Raising a lower bound with batches of operators: the π electrons of cyclopentadienone with its O–C2 bond stretched to 2.30 Å

Cyclopentadienone (C₅H₄O, SMILES O=C1C=CC=C1, with its heavy atoms numbered from the left), with its O–C2 bond stretched from 1.20 to 2.30 Å. Bond lengths in Å: C3–C4, C5–C6 1.33. We keep 6 electrons in 6 localized RHF/6-31G orbitals, and freeze the other 36. Filled in the mean field: 1 = p(O), 2 = π(C3–C4), 3 = π(C5–C6). Empty: 4 = p(C2), 5 = π*(C3–C4), 6 = π*(C5–C6).

Let a_p and b_p remove an up and a down electron from orbital p, and E_pq = a_p†a_q + b_p†b_q. Then H = Σ h_pq E_pq + ½ Σ (pq|rs) (E_pq E_rs − δ_qr E_ps) is defined by these rounded integrals, with h_pq = h_qp and (pq|rs) = (qp|rs) = (rs|pq). Any others are set to zero. That can drop small repulsion integrals, apart from their mean field, which we add to h. With that and the rounding, this H is only a model of the active space. Energies are in millihartree.
h11 = −1787, h22 = −1620, h33 = −1620, h44 = −1360, h55 = −1297, h66 = −1297, h12 = −4, h13 = −4, h14 = 10, h15 = 6, h16 = −6, h23 = −77, h24 = −15, h25 = −11, h26 = −6, h34 = −15, h35 = 6, h36 = 11, h45 = −96, h46 = 96, h56 = 73
(11|11) = 782, (11|22) = 137, (11|33) = 137, (11|44) = 219, (11|55) = 132, (11|66) = 132, (22|22) = 439, (22|33) = 235, (22|44) = 280, (22|55) = 458, (22|66) = 239, (33|33) = 439, (33|44) = 280, (33|55) = 239, (33|66) = 458, (44|44) = 589, (44|55) = 267, (44|66) = 267, (55|55) = 506, (55|66) = 248, (66|66) = 506
(24|24) = 23, (25|25) = 136, (26|26) = 6, (34|34) = 23, (35|35) = 6, (36|36) = 136, (45|45) = 8, (46|46) = 8
(11|14) = −40, (11|15) = −6, (11|16) = 6, (11|24) = 16, (11|25) = 18, (11|34) = 16, (11|36) = −18, (22|14) = 7, (22|24) = −37, (22|25) = 13, (22|26) = −23, (22|34) = 9, (22|35) = −21, (22|36) = 19, (33|14) = 7, (33|24) = 9, (33|25) = −19, (33|26) = 21, (33|34) = −37, (33|35) = 23, (33|36) = −13, (44|14) = 18, (44|23) = 6, (44|24) = 61, (44|25) = 41, (44|34) = 61, (44|36) = −41, (44|45) = −11, (44|46) = 11, (44|56) = −8, (55|14) = 7, (55|24) = −45, (55|25) = −14, (55|26) = −25, (55|35) = −24, (55|36) = 28, (55|56) = 8, (66|14) = 7, (66|25) = −28, (66|26) = 24, (66|34) = −45, (66|35) = 25, (66|36) = 14, (66|56) = 8
(23|25) = −13, (23|36) = 13, (24|25) = 7, (24|34) = 10, (24|36) = −15, (25|34) = 15, (25|36) = −18, (25|45) = −29, (25|56) = −17, (34|36) = −7, (36|46) = −29, (36|56) = 17

E₀ is the lowest energy of this finite-basis H for 6 electrons with total spin 0. ⟨H⟩ is linear in the moments γ_pq = ⟨E_pq⟩ and Γ(pq|rs) = ⟨E_pq E_rs⟩ − δ_qr γ_ps, the spin-free one- and two-electron reduced density matrices (RDMs). As H is real, we can take the state to be real, with γ_pq = γ_qp and Γ(pq|rs) = Γ(rs|pq) = Γ(qp|sr). Minimizing ⟨H⟩ over all values of the moments that meet a chosen set of necessary conditions is a semidefinite program, and gives a lower bound (the variational 2-RDM method, or bootstrap).

Our operators are the excitations E_pq, the triplet excitations M_pq = √6 b_p†a_q, the singlet pairs S_pq = b_q a_p + b_p a_q, the triplet pairs T_pq = √6 a_q a_p, the hole pairs S† and T†, and c_p = √2 a_p and c†. The square roots only clear fractions. Averaging a state over all directions of its spin leaves γ and Γ unchanged, so we always do so, for trial states too. Then γ and Γ determine the averages of our operators' products.

The N-representability conditions that we impose are:
- Sum rules, two for the number of electrons and one for the total spin: Σ γ_pp = 6, Σ_r Γ(pq|rr) = 5γ_pq and Σ_r Γ(pr|rq) = −γ_pq.
- Box bounds: 0 ≤ γ_pp ≤ 2, 0 ≤ Γ(pp|qq) ≤ 4, and any other γ is within ±1 and Γ within ±2.
- ⟨A†A⟩ ≥ 0 for each single operator A above.
- The square O†O has ⟨O†O⟩ ≥ 0 for every real combination O of the operators in a chosen basis, so that their moment matrix ⟨A†B⟩ is positive semidefinite. It has a block for each type of operator, and the constant 1 counts as type E. Complete blocks give the P (S, T), Q (S†, T†) and G (E, M) conditions.

This H is small enough to diagonalize, so we do that first. To make a trial state, we take the main kets of the exact lowest state, and optimize and round their amplitudes. This trial state, which we don't normalize, gives an upper bound. In its kets, pq creates the singlet pair a_p†b_q† + a_q†b_p†, and pp creates a_p†b_p†.
ψ = 200|11 22 33⟩ − 43|11 22 66⟩ − 43|11 33 55⟩ + 11|11 22 46⟩ − 11|11 33 45⟩ + 8|11 55 66⟩ + 7|11 22 56⟩ + 7|11 33 56⟩ − 6|11 22 44⟩ − 6|11 33 44⟩ − 5|11 23 55⟩ − 5|11 23 66⟩ − 5|11 26 35⟩ + 3|11 22 36⟩ − 3|11 22 45⟩ − 3|11 22 55⟩ + 3|11 24 35⟩ − 3|11 25 33⟩ − 3|11 26 34⟩ + 3|11 33 46⟩ − 3|11 33 66⟩ + 2|11 22 35⟩ − 2|11 26 33⟩ + 2|11 45 66⟩ − 2|11 46 55⟩ − |11 25 36⟩
Its energy is U ≈ −6420.222, and its correlation energy, counted from its first ket, is 62. The orbitals hold 2.00, 1.89, 1.89, 0.02, 0.10 and 0.10 electrons. By the gap we mean U minus the lower bound, and by a gain or loss a rise or fall of the lower bound. We also solve with complete blocks beforehand, and use that bound and E₀ to judge our progress and decide when to stop.

We start from 61 operators, and add 30 by a quick search that, after each solve, takes the candidate with the highest estimated gain per operator. That gives this basis:
Complete blocks: c, c†
Block E: all but E12, E13, E15, E16, E21, E23, E26, E31, E35, E42, E51, E54, E56, E61, E62 and E65
Block M: all but M12, M13, M21, M23, M24, M31, M42, M43, M46, M51, M54, M56, M61, M62 and M64
Block S: all but S12, S13, S15, S16, S45 and S46
Block S†: all but S12†, S13†, S15†, S16†, S24†, S34†, S45† and S46†
Block T: T14, T24, T25, T36, T56
Block T†: T14†, T23†, T25†, T36†
The bound is then −6444.26.

For a large molecule, one solve for each operator is too slow, so here we add batches of up to 6. A candidate is an operator or small group that would give its block a negative eigenvalue at the minimizer, and its square is that of the lowest eigenvector. In each round we shortlist up to 80 candidates, by cheap estimates that use ψ. Choices are made before rounding, and ties or very near ties are broken arbitrarily. Gains, losses and computed bounds follow from the rounded gaps, so a very small gain or loss shows as zero. Moments, matrix entries, weights and other diagnostics are each rounded from unrounded values, so they can disagree in the last digits, or show as zero when small. Numbers are computed in floating point unless they are called proved. Proved bounds are rounded outwards, and the windows between them come from the printed numbers, as do percentages. By the minimizer we mean the optimal moments, taken near their analytic centre if they aren't unique.

If a square averages to −v at the minimizer, forcing it up to zero should raise the bound by about kv²/2, where k is its stiffness. A new operator often gains more than that, since it allows other squares too. One extra solve gives the stiffness of every square: 1/k = gᵀ(∇²Φ)⁻¹g, where g is the gradient of that average with respect to the independent moments, and Φ = −μ Σ log det is the interior-point solver's barrier, summed over the blocks and scalar inequalities, at the central path's point with μ = gap/200.

Candidates can overlap, if they push the minimizer the same way. With C_ij = g_iᵀ(∇²Φ)⁻¹g_j, the overlap of two is C_ij/√(C_ii C_jj), and a batch's joint estimate is the maximum of w·v − wᵀCw/2 over weights w ≥ 0. We fill batches in several ways: by violation per operator, by estimate per operator, by whatever adds most to the joint estimate per operator, and by estimate within each of the two most promising blocks, if that gives a full batch that is new. To offset the factors √6, we divide the violations in blocks M, T and T† by 3 before comparing them. We then solve again for each batch and keep the best. The gains of single candidates and pairs are shown only for comparison, and the pairs are mostly those with the lowest and highest overlaps.

The dual solution is a certificate: it writes ⟨H⟩ as the bound plus nonnegative terms, such as weighted squares. A term's slack is its value in ψ, so the slacks add up to the gap and show where the bound, or ψ, falls short. In a tight certificate, an operator's square can therefore have a large weight only if the operator nearly annihilates ψ. A certificate's split into squares isn't unique, so squares that we quote in different places can come from different splits.

Round 1. The gap is 24.04.
Slack in each block or other part of the certificate, leaving out any that rounds to zero: E 11.6, M 4.5, S 4.4, S† 2.8, T 0.4, c 0.1, c† 0.2.
The candidates in any of the batches:
add | lowest eigenvector of the enlarged matrix | eigenvalue −v | eigenvector's square in ψ | k | kv²/2 | gain
E13 | 0.8 E13 + 0.6 E45 − 0.2 E44 + 0.1 E22 + … | −0.14 | 0.028 | 0.63 | 0.01 | 0.45
E23 | 0.5 E34 + 0.5 E23 + 0.4 E33 − 0.3 E32 + … | −0.061 | 0.039 | 67 | 0.12 | 1.08
E26 | 0.7 E26 + 0.3 E44 + 0.3 E33 − 0.3 E11 + … | −0.11 | 0.023 | 1.5 | 0.01 | 0.94
E35 | 0.7 E35 − 0.6 E14 + 0.2 E64 + 0.1 E25 + … | −0.35 | 0.008 | 0.48 | 0.03 | 3.49
E42 | 0.6 E36 − 0.6 E25 − 0.2 E44 − 0.2 E42 + … | −0.056 | 0.054 | 1200 | 1.9 | 3.79
E54 | 0.6 E36 − 0.6 E54 + 0.3 E55 + 0.3 E24 + … | −0.11 | 0.015 | 6.2 | 0.04 | 1.82
E56 | 0.4 E56 + 0.4 E55 + 0.4 E22 − 0.4 E33 + … | −0.026 | 0.019 | 0.64 | <0.01 | 0.30
E65 | 0.6 E65 + 0.5 E45 − 0.4 E64 − 0.3 E44 + … | −0.089 | 0.054 | 2.7 | 0.01 | 0.91
M13 | 0.8 M13 + 0.6 M45 − 0.2 M44 − 0.1 M15 + … | −0.38 | 0.068 | 0.11 | 0.01 | 0.60
M64 | 0.7 M64 − 0.4 M55 + 0.4 M66 + 0.3 M35 + … | −0.30 | 0.011 | 4.3 | 0.19 | 2.61
S15 | 0.6 S34 − 0.6 S15 + 0.3 S14 − 0.2 S35 + … | −0.12 | 0.031 | 0.85 | 0.01 | 0.01
S45 | 0.7 S45 + 0.5 S56 − 0.3 S36 − 0.2 S24 + … | −0.18 | 0.009 | 0.11 | <0.01 | 1.69
S34† | 0.5 S14† + 0.5 S34† − 0.4 S36† + 0.3 S33† + … | −0.046 | 0.030 | 93 | 0.10 | 0.43
T23 | 0.7 T56 + 0.7 T36 + 0.3 T25 − 0.07 T23 + … | −0.025 | 0.021 | 500 | 0.16 | 0.29
T26 | 0.6 T26 + 0.6 T24 − 0.4 T36 + 0.4 T25 + … | −0.16 | 0.042 | 2.9 | 0.04 | 0.65
T34 | 0.6 T34 + 0.6 T36 + 0.5 T56 + 0.06 T25 + … | −0.25 | 0.007 | 5.5 | 0.17 | 3.07
T35 | 0.8 T25 − 0.4 T35 − 0.3 T24 − 0.3 T36 + … | −0.088 | 0.024 | 120 | 0.46 | 1.68
T45 | 0.7 T45 + 0.5 T56 + 0.5 T36 − 0.1 T24 + … | −0.16 | 0.011 | 0.14 | <0.01 | 0.59
T46 | 0.6 T46 − 0.5 T36 − 0.4 T24 + 0.4 T25 + … | −0.052 | 0.0061 | 0.15 | <0.01 | 0.24
Some pairs of them:
one | other | overlap | gain from both
E23 | E54 | −0.63 | 2.91
E35 | M13 | 0.70 | 4.42
E54 | T34 | 0.97 | 3.47
E65 | T46 | 0.43 | 1.57
The batches:
filled by | candidates | sum of estimates | joint estimate | gain
most violated | E35; S45; E13; M13; S15; E54 | 0.10 | 0.07 | 6.45
highest estimates | E42; T35; M64; T34; T23; E23 | 3.00 | 3.1 | 9.03
best joint estimate | E42; T35; M64; T23; S34†; E56 | 2.81 | 2.9 | 8.65
block E only | E42; E23; E54; E35; E65; E26 | 2.11 | 2.2 | 11.57
block T only | T35; T34; T23; T26; T45; T46 | 0.83 | 0.81 | 7.87
We keep E23, E26, E35, E42, E54 and E65.

Round 2. The gap is 12.47.
Slack by part: E 6.6, M 2.5, S 2.0, S† 1.1, T 0.1, c† 0.2.
Terms with most slack, taking at most one from each block: the square of E36 + 0.85 E55 + 0.84 E22 − 1.8 + … with weight 45 has 2.7; the square of S25 + 0.85 S26 + 0.8 S36 + 0.6 S66 + … with weight 18 has 1.1.
The off-diagonal moments that lower the minimizer's energy most, relative to ψ, are γ46 = −0.09 (−0.03 in ψ; coefficient 192 in ⟨H⟩, counting every term with this moment), γ23 = 0.09 (0.03 in ψ; coefficient −154 in ⟨H⟩), γ45 = 0.07 (0.03 in ψ; coefficient −192 in ⟨H⟩) and γ56 = −0.08 (−0.03 in ψ; coefficient 146 in ⟨H⟩).
The candidates in any of the batches:
add | eigenvector | −v | in ψ | k | kv²/2 | gain
E15 | 0.7 E15 − 0.5 E46 − 0.3 E64 − 0.2 E44 + … | −0.12 | 0.018 | 0.45 | <0.01 | 0.38
E21 | 0.8 E34 − 0.6 E21 + 0.1 E44 + 0.1 E23 + … | −0.15 | 0.046 | 0.49 | 0.01 | 0.01
E56 | 0.6 E56 + 0.6 E34 + 0.3 E54 − 0.2 E24 + … | −0.10 | 0.023 | 27 | 0.14 | 0.93
E62 | 0.4 E24 − 0.4 E25 + 0.4 E35 + 0.1 E62 + … | −0.025 | 0.024 | 1400 | 0.44 | 1.45
M23 | 0.7 M14 + 0.6 M23 + 0.2 M33 − 0.2 M34 + … | −0.36 | 0.093 | 0.75 | 0.05 | 0.96
M24 | 0.8 M24 − 0.3 M11 + 0.3 M14 + 0.3 M33 + … | −0.19 | 0.020 | 7.0 | 0.13 | 1.71
M42 | 0.8 M25 + 0.3 M26 + 0.3 M34 − 0.1 M42 + … | −0.042 | 0.029 | 280 | 0.25 | 0.56
M43 | 0.8 M36 − 0.3 M35 + 0.3 M26 + 0.1 M43 + … | −0.046 | 0.050 | 230 | 0.24 | 0.75
M46 | 0.6 M46 − 0.5 M35 + 0.4 M15 + 0.3 M44 + … | −0.25 | 0.071 | 3.1 | 0.10 | 1.11
M64 | 0.6 M64 + 0.5 M66 − 0.4 M11 − 0.3 M14 + … | −0.10 | 0.012 | 21 | 0.11 | 0.60
S45 | 0.7 S45 + 0.5 S36 + 0.3 S66 − 0.2 S26 + … | −0.17 | 0.008 | 22 | 0.32 | 1.35
S46 | 0.7 S46 + 0.5 S55 + 0.2 S22 − 0.2 S36 + … | −0.13 | 0.032 | 50 | 0.42 | 1.46
S12† | 0.7 S12† + 0.6 S14† + 0.2 S22† + 0.2 S11† + … | −0.053 | 0.0053 | 0.13 | <0.01 | 0.17
S16† | 0.7 S16† + 0.5 S14† + 0.4 S36† + 0.3 S26† + … | −0.047 | 0.0055 | 0.27 | <0.01 | 0.32
S24† | 0.7 S33† + 0.4 S24† − 0.3 S14† + 0.3 S25† + … | −0.033 | 0.024 | 46 | 0.03 | 0.17
S34† | 0.7 S22† + 0.5 S34† + 0.4 S14† − 0.2 S36† + … | −0.037 | 0.038 | 120 | 0.08 | 0.15
S45† | 0.7 S22† + 0.5 S33† + 0.2 S11† + 0.2 S45† + … | −0.049 | 0.037 | 220 | 0.26 | 0.66
S46† | 0.7 S33† − 0.6 S22† − 0.2 S46† + 0.2 S23† + … | −0.075 | 0.041 | 110 | 0.31 | 0.77
T34 | 0.7 T36 + 0.7 T34 − 0.09 T24 + 0.07 T25 + … | −0.045 | 0.0052 | 310 | 0.31 | 0.68
Some pairs of them:
one | other | overlap | gain from both
E15 | S16† | −0.22 | 0.63
E56 | S45 | 0.88 | 1.87
M43 | S16† | 0.00 | 0.95
S46 | S46† | 0.73 | 2.31
The batches:
filled by | candidates | sum of estimates | joint estimate | gain
most violated | S45; E21; S46; M23; E15; E56 | 0.94 | 0.67 | 3.96
highest estimates | E62; S46; S45; S46†; T34; S45† | 2.06 | 1.2 | 5.34
best joint estimate | E62; T34; S45†; S45; M24; S46 | 1.88 | 1.4 | 5.38
block M only | M42; M43; M24; M64; M46; M23 | 0.88 | 0.65 | 5.02
block S† only | S46†; S45†; S34†; S24†; S16†; S12† | 0.68 | 0.64 | 2.34
We keep E62, M24, S45, S46, S45† and T34.

Round 3. The gap is 7.09.
Terms with most slack: the square of E36 − 0.63 E25 + 0.56 E55 − 1.42 + … with weight 78 has 1.1; the square of M22 + 0.93 M55 + 0.6 M25 + 0.56 M44 + … with weight 23 has 0.8; the square of S25 − 0.43 S24 − 0.36 S44 + 0.27 S26 + … with weight 66 has 0.44.
Off the diagonal, the energy is lowered most by Γ(11|14) = 0.06 (0.00 in ψ; coefficient −80 in ⟨H⟩), γ23 = 0.057 (0.029 in ψ; coefficient −154 in ⟨H⟩) and γ46 = −0.053 (−0.032 in ψ; coefficient 192 in ⟨H⟩).
The candidates in any of the batches:
add | eigenvector | −v | in ψ | k | kv²/2 | gain
E15 | 0.7 E15 − 0.6 E46 − 0.1 E45 − 0.08 E44 + … | −0.29 | 0.036 | 0.77 | 0.03 | 0.08
E21 | 0.8 E34 − 0.6 E21 + 0.06 E23 + 0.06 E65 + … | −0.15 | 0.042 | 0.71 | 0.01 | 0.03
E56 | 0.7 E14 + 0.6 E56 + 0.2 E24 + 0.2 E54 + … | −0.063 | 0.024 | 4.3 | 0.01 | 0.34
M23 | 0.8 M14 + 0.6 M23 + 0.2 M33 − 0.1 M11 + … | −0.31 | 0.093 | 1.0 | 0.05 | 0.63
M43 | 0.7 M36 − 0.4 M34 − 0.3 M24 + 0.09 M43 + … | −0.043 | 0.019 | 200 | 0.18 | 0.72
M56 | 0.8 M14 + 0.6 M56 + 0.2 M55 − 0.08 M66 + … | −0.46 | 0.094 | 0.52 | 0.06 | 0.77
S16 | 0.8 S45 − 0.6 S16 − 0.1 S14 − 0.05 S36 + … | −0.20 | 0.035 | 0.74 | 0.01 | 0.04
S12† | 0.6 S12† + 0.5 S36† − 0.4 S25† + 0.2 S14† + … | −0.010 | 0.0050 | 0.066 | <0.01 | 0.01
S15† | 0.7 S15† + 0.5 S25† + 0.3 S35† + 0.2 S33† + … | −0.025 | 0.011 | 0.023 | <0.01 | 0.02
S16† | 0.8 S16† − 0.4 S22† + 0.3 S36† + 0.2 S26† + … | −0.060 | 0.026 | 0.011 | <0.01 | 0.05
S24† | 0.6 S33† + 0.5 S25† + 0.3 S14† + 0.3 S24† + … | −0.0063 | 0.020 | 510 | 0.01 | 0.05
S34† | 0.6 S11† − 0.5 S22† − 0.3 S33† − 0.3 S34† + … | −0.0085 | 0.013 | 110 | <0.01 | 0.07
S46† | 0.9 S33† + 0.2 S66† + 0.2 S35† − 0.1 S46† + … | −0.040 | 0.012 | 1100 | 0.88 | 0.74
T13 | 0.6 T36 + 0.5 T25 + 0.5 T34 + 0.03 T13 + … | −0.0053 | 0.013 | 4.6 | <0.01 | 0.00
T23 | 0.7 T36 + 0.5 T25 + 0.4 T34 − 0.015 T23 + … | −0.00078 | 0.0031 | 3600 | <0.01 | 0.02
T26 | 0.6 T25 + 0.4 T26 − 0.4 T36 + 0.4 T24 + … | −0.029 | 0.012 | 530 | 0.22 | 0.48
T35 | 0.6 T25 + 0.4 T34 − 0.4 T24 − 0.4 T35 + … | −0.018 | 0.0075 | 640 | 0.10 | 0.23
T45 | 0.7 T36 − 0.6 T45 + 0.3 T34 + 0.2 T24 + … | −0.025 | 0.0010 | 170 | 0.05 | 0.13
T46 | 0.6 T25 − 0.6 T46 − 0.3 T24 + 0.2 T36 + … | −0.018 | 0.0019 | 250 | 0.04 | 0.17
Some pairs of them:
one | other | overlap | gain from both
E15 | M56 | 0.60 | 0.82
E21 | T23 | −0.01 | 0.05
S16 | S16† | 0.66 | 0.09
S24† | S34† | −0.23 | 0.16
The batches:
filled by | candidates | sum of estimates | joint estimate | gain
most violated | E15; S16; M56; E21; M23; E56 | 0.17 | 0.12 | 1.65
highest estimates | S46†; T26; M43; T35; T45; M56 | 1.49 | 1.3 | 2.20
best joint estimate | S46†; T26; T35; T45; M23; M56 | 1.36 | 1.3 | 2.51
block S† only | S46†; S24†; S34†; S16†; S15†; S12† | 0.89 | 0.87 | 1.37
block T only | T26; T35; T45; T46; T23; T13 | 0.41 | 0.44 | 1.41
We keep M23, M56, S46†, T26, T35 and T45.

Round 4. The gap is 4.58.
Slack by part: E 1.98, M 1.14, S 0.81, S† 0.25, T 0.28, c† 0.12.
Terms with most slack: the square of E55 + 0.99 E22 − 0.64 E24 − 1.11 + … with weight 50 has 0.7; the square of M44 + 0.95 M22 + 0.95 M66 + 0.94 M55 + … with weight 28 has 0.6; the square of S44 − 0.64 S36 + 0.37 S46 + 0.36 S55 + … with weight 50 has 0.36.
The candidates in any of the batches:
add | eigenvector | −v | in ψ | k | kv²/2 | gain
E15 | 0.8 E15 − 0.4 E46 + 0.2 E35 + 0.2 E25 + … | −0.064 | 0.016 | 0.071 | <0.01 | 0.04
E16 | 0.7 E16 + 0.3 E36 + 0.3 E24 − 0.3 E54 + … | −0.047 | 0.0071 | 0.045 | <0.01 | 0.01
E56 | 0.8 E14 + 0.6 E56 + 0.1 E54 + 0.1 E55 + … | −0.12 | 0.028 | 1.2 | 0.01 | 0.24
M43 | 0.6 M36 + 0.5 M15 − 0.4 M24 + 0.06 M43 + … | −0.014 | 0.010 | 130 | 0.01 | 0.12
M46 | 0.8 M15 − 0.5 M46 + 0.2 M66 − 0.2 M44 + … | −0.16 | 0.049 | 0.68 | 0.01 | 0.15
S16 | 0.7 S45 + 0.5 S16 + 0.3 S14 + 0.2 S36 + … | −0.048 | 0.018 | 0.57 | <0.01 | 0.01
S34† | 0.6 S14† − 0.5 S36† + 0.5 S22† + 0.3 S34† + … | −0.0086 | 0.0074 | 660 | 0.02 | 0.08
T12 | 0.7 T24 − 0.5 T34 + 0.3 T26 + 0.014 T12 + … | −0.00083 | 0.0043 | 48 | <0.01 | 0.00
T13 | 0.6 T34 + 0.4 T36 − 0.4 T56 + 0.012 T13 + … | −0.00060 | 0.0037 | 44 | <0.01 | 0.00
T15 | 0.6 T56 + 0.5 T14 − 0.3 T45 − 0.3 T15 + … | −0.019 | 0.015 | 0.32 | <0.01 | 0.00
T16 | 0.8 T45 + 0.5 T16 + 0.3 T14 + 0.2 T56 + … | −0.12 | 0.054 | 0.36 | <0.01 | 0.00
T23 | 0.7 T25 + 0.4 T36 + 0.4 T56 − 0.04 T23 + … | −0.0056 | 0.0042 | 2300 | 0.04 | 0.09
T46 | 0.6 T46 − 0.6 T25 − 0.3 T26 + 0.2 T14 + … | −0.023 | 0.0073 | 270 | 0.07 | 0.22
T24†, T34† | 0.9 T14† + 0.3 T24† + 0.2 T34† + 0.2 T25† + … | −0.022 | 0.017 | 350 | 0.08 | 0.13
T26† | T14† − 0.2 T36† − 0.2 T26† + 0.1 T25† + … | −0.0062 | 0.0064 | 170 | <0.01 | 0.00
T35† | T14† − 0.1 T35† − 0.07 T25† + 0.04 T36† + … | −0.0019 | 0.0023 | 480 | <0.01 | 0.00
T46† | T14† + 0.05 T25† + 0.004 T46† + … | −0.00010 | 0.00023 | 3600 | <0.01 | 0.00
T56† | T14† + 0.06 T25† − 0.03 T23† + 0.006 T56† + … | −0.00015 | 0.00028 | 3700 | <0.01 | 0.00
Some pairs of them:
one | other | overlap | gain from both
E15 | E16 | −0.40 | 0.13
E56 | M46 | 0.99 | 0.37
T12 | T35† | 0.02 | 0.00
T46† | T56† | 0.93 | 0.00
The batches:
filled by | candidates | sum of estimates | joint estimate | gain
most violated | E56; E15; M46; S16; E16; T16 | 0.02 | 0.01 | 0.50
highest estimates | T46; T24†, T34†; T23; S34†; M43 | 0.22 | 0.20 | 0.55
best joint estimate | T46; T24†, T34†; T23; S34†; M43 | 0.22 | 0.20 | 0.55
block T only | T46; T23; T16; T15; T12; T13 | 0.11 | 0.10 | 0.30
block T† only | T24†, T34†; T26†; T35†; T56†; T46† | 0.08 | 0.09 | 0.18
We keep M43, S34†, T23, T46, T24† and T34†.

Round 5. The gap is 4.03.
Off the diagonal, the energy is lowered most by γ23 = 0.048 (0.029 in ψ; coefficient −154 in ⟨H⟩), Γ(11|14) = 0.031 (0.000 in ψ; coefficient −80 in ⟨H⟩) and Γ(33|34) = 0.024 (0.001 in ψ; coefficient −74 in ⟨H⟩).
The candidates in any of the batches:
add | eigenvector | −v | in ψ | k | kv²/2 | gain
E15 | 0.8 E15 − 0.4 E46 − 0.2 E44 + 0.2 E64 + … | −0.033 | 0.010 | 0.13 | <0.01 | 0.01
E16 | 0.9 E16 − 0.2 E35 + 0.2 E26 + 0.2 E24 + … | −0.025 | 0.017 | 0.033 | <0.01 | 0.01
E21 | 0.6 E34 − 0.3 E11 + 0.3 E22 − 0.1 E21 + … | −0.0023 | 0.0067 | 0.51 | <0.01 | 0.00
E51 | 0.7 E64 + 0.5 E34 + 0.3 E24 − 0.04 E51 + … | −0.0022 | 0.0052 | 150 | <0.01 | 0.01
E56 | 0.8 E14 + 0.6 E56 + 0.2 E54 + 0.1 E55 + … | −0.081 | 0.022 | 2.0 | 0.01 | 0.18
E61 | 0.9 E24 − 0.2 E64 + 0.2 E33 + 0.09 E61 + … | −0.016 | 0.020 | 7.0 | <0.01 | 0.01
M42 | 0.6 M16 + 0.5 M25 + 0.5 M34 − 0.06 M42 + … | −0.014 | 0.012 | 180 | 0.02 | 0.11
M46 | 0.8 M15 − 0.5 M46 + 0.2 M66 − 0.2 M44 + … | −0.10 | 0.038 | 1.2 | 0.01 | 0.09
M54 | 0.6 M54 − 0.6 M16 + 0.4 M15 − 0.2 M34 + … | −0.012 | 0.0075 | 51 | <0.01 | 0.02
M61 | 0.6 M24 + 0.5 M11 − 0.3 M25 − 0.03 M61 + … | −0.0055 | 0.014 | 15 | <0.01 | 0.01
M62 | 0.9 M14 + 0.2 M26 − 0.2 M36 − 0.07 M62 + … | −0.025 | 0.027 | 10 | <0.01 | 0.07
M64 | 0.5 M64 + 0.5 M14 + 0.3 M11 + 0.3 M66 + … | −0.010 | 0.0079 | 130 | 0.01 | 0.03
S16 | 0.8 S45 + 0.5 S16 + 0.3 S14 − 0.2 S55 + … | −0.032 | 0.015 | 5.6 | <0.01 | 0.01
S12† | 0.8 S12† − 0.5 S33† + 0.2 S36† − 0.2 S22† + … | −0.025 | 0.011 | 0.0033 | <0.01 | 0.00
S24† | 0.6 S33† + 0.4 S25† − 0.3 S36† + 0.2 S24† + … | −0.0047 | 0.0047 | 580 | 0.01 | 0.07
T16 | 0.8 T45 + 0.4 T16 + 0.4 T14 + 0.1 T56 + … | −0.078 | 0.033 | 1.1 | <0.01 | 0.01
T46† | T14† + 0.08 T24† − 0.07 T23† + 0.019 T46† + … | −0.0017 | 0.0042 | 870 | <0.01 | 0.01
Some pairs of them:
one | other | overlap | gain from both
E15 | E51 | −0.33 | 0.01
E56 | M42 | −0.04 | 0.27
E56 | M46 | 0.99 | 0.30
E56 | T16 | 0.86 | 0.18
The batches:
filled by | candidates | sum of estimates | joint estimate | gain
most violated | E56; M46; E15; S16; T16; S12† | 0.02 | 0.01 | 0.30
highest estimates | M42; E56; S24†; M64; M46; M54 | 0.06 | 0.04 | 0.51
best joint estimate | M42; E56; M64; S24†; M54; T46† | 0.05 | 0.04 | 0.39
block M only | M42; M64; M46; M54; M62; M61 | 0.04 | 0.04 | 0.46
block E only | E56; E61; E51; E15; E16; E21 | 0.01 | 0.01 | 0.29
We keep E56, M42, M46, M54, M64 and S24†.

Round 6. The gap is 3.52.
The candidates in any of the batches:
add | eigenvector | −v | in ψ | k | kv²/2 | gain
E12, E13 | 0.7 E13 + 0.7 E12 + 0.2 E14 − 0.08 E36 + … | −0.018 | 0.0012 | 0.21 | <0.01 | 0.54
E15 | 0.7 E15 + 0.3 E35 − 0.3 E25 − 0.3 E14 + … | −0.0092 | 0.0028 | 0.023 | <0.01 | 0.02
E15, E16 | 0.6 E15 + 0.6 E16 − 0.2 E25 + 0.2 E66 + … | −0.015 | 0.0018 | 0.023 | <0.01 | 0.12
E16 | 0.7 E16 + 0.4 E26 + 0.3 E14 − 0.3 E25 + … | −0.0082 | 0.0020 | 0.022 | <0.01 | 0.02
E51 | 0.5 E26 + 0.5 E34 + 0.4 E25 − 0.03 E51 + … | −0.0013 | 0.0054 | 38 | <0.01 | 0.00
E61 | 0.6 E35 − 0.5 E24 + 0.3 E64 − 0.03 E61 + … | −0.0014 | 0.0060 | 38 | <0.01 | 0.00
M13 | 0.7 M13 + 0.4 M33 + 0.3 M36 − 0.2 M55 + … | −0.018 | 0.0065 | 0.0014 | <0.01 | 0.01
M21 | 0.5 M34 + 0.4 M66 − 0.4 M11 − 0.07 M21 + … | −0.0020 | 0.0062 | 0.17 | <0.01 | 0.00
M31 | 0.5 M24 − 0.5 M11 + 0.5 M55 − 0.07 M31 + … | −0.0019 | 0.0062 | 0.16 | <0.01 | 0.00
M51 | 0.5 M25 + 0.4 M36 + 0.4 M34 + 0.016 M51 + … | −0.0011 | 0.0060 | 61 | <0.01 | 0.00
M61 | 0.6 M24 − 0.6 M25 + 0.3 M11 − 0.012 M61 + … | −0.00075 | 0.0087 | 180 | <0.01 | 0.00
M62 | 0.7 M25 + 0.4 M36 + 0.4 M34 + 0.04 M62 + … | −0.0054 | 0.0028 | 17 | <0.01 | 0.18
S13 | 0.6 S66 + 0.5 S44 + 0.3 S56 − 0.025 S13 + … | −0.0010 | 0.0022 | 57 | <0.01 | 0.00
S12†, S13† | 0.6 S12† + 0.6 S13† + 0.3 S36† + 0.3 S11† + … | −0.015 | 0.0019 | 0.0089 | <0.01 | 0.25
T12 | 0.8 T24 − 0.5 T34 − 0.2 T25 + 0.012 T12 + … | −0.00081 | 0.0021 | 73 | <0.01 | 0.00
T15 | 0.8 T25 + 0.6 T36 − 0.2 T24 − 0.06 T15 + … | −0.00038 | 0.0015 | 0.50 | <0.01 | 0.00
Some pairs of them:
one | other | overlap | gain from both
E15 | T12 | −0.12 | 0.02
E51 | M62 | −0.83 | 0.18
E61 | M62 | 0.89 | 0.18
M51 | M62 | 0.98 | 0.18
The batches:
filled by | candidates | sum of estimates | joint estimate | gain
most violated | E15; E12, E13; E16; S12†, S13† | 0.00 | <0.01 | 0.63
highest estimates | M62; M61; M51; E61; E51; S13 | 0.00 | <0.01 | 0.18
best joint estimate | M62; E51; T15; T12; M61; S13 | 0.00 | <0.01 | 0.18
block E only | E61; E51; E12, E13; E15, E16 | 0.00 | <0.01 | 0.63
block M only | M62; M61; M51; M21; M31; M13 | 0.00 | <0.01 | 0.20
We keep E12, E13, E15, E16, S12† and S13†. Since E12 puts an electron into the nearly full p(O), it nearly annihilates ψ, and its square averages to about 0 there. The new certificate has E12 in the square of E12 + 0.94 E13 + 0.4 E22 − 1.54 + …, with weight 22.

With 36 operators added, the bound is −6423.107 and the gap is 2.885. We stop here, because little is left to gain in this way.

To judge what completing one block would gain, we can add up kv²/2 over the negative eigenvectors that it would have at the last minimizer:
block | lowest eigenvalue | Σ kv²/2 | gain
E | −0.0012 | 0.007 | 0.024
M | −0.0066 | 0.033 | 0.193
S | −0.00069 | 0.006 | 0.024
S† | −0.0015 | 0.003 | 0.021
T | −0.0013 | 0.008 | 0.025
T† | −0.0049 | 0.014 | 0.041
Completing every block, which gives all of P, Q and G, would leave a gap of 2.588. Adding the T1 and T2 conditions as well, ⟨O†O + OO†⟩ ≥ 0 for every cubic O, would leave 0.621.

The sum-of-squares certificate for the conditions that we chose, rounded to rational numbers and verified in exact arithmetic, proves E₀ ≥ −6423.107. These are some of its main squares:
weight | operator | slack
125 | E36 + 0.28 E55 + 0.23 E22 − 0.71 + … | 0.26
122 | E25 − 0.25 E66 + 0.22 E34 + 0.59 + … | 0.21
106 | E33 + 0.96 E66 + 0.42 E44 − 2.7 + … | 0.17
87 | E22 + 0.93 E55 − 0.41 E24 − 2 + … | 0.25
53 | S55 − 0.31 S24 − 0.27 S45 + 0.2 S22 + … | 0.04
46 | S66 + 0.29 S46 − 0.25 S34 + 0.23 S56 + … | 0.03
The sum E22 + E55 counts the electrons in π(C3–C4) and π*(C3–C4) together, and that number fluctuates much less than its parts: its variance is 0.020 in ψ, against 0.18 for E55 alone.
The sum E33 + E66 counts the electrons in π(C5–C6) and π*(C5–C6) together, and that number fluctuates much less than its parts: its variance is 0.020 in ψ, against 0.20 for E33 alone.
The sum E22 + E55 counts the electrons in π(C3–C4) and π*(C3–C4) together, and that number fluctuates much less than its parts: its variance is 0.020 in ψ, against 0.20 for E22 alone.

With the trial state, we have proved −6423.107 ≤ E₀ ≤ −6420.221, a window of 2.886, or 4.7% of ψ's correlation energy. Our earlier diagonalization gave E₀ ≈ −6420.820, so the lower bound is off by 2.287 and the upper by 0.599.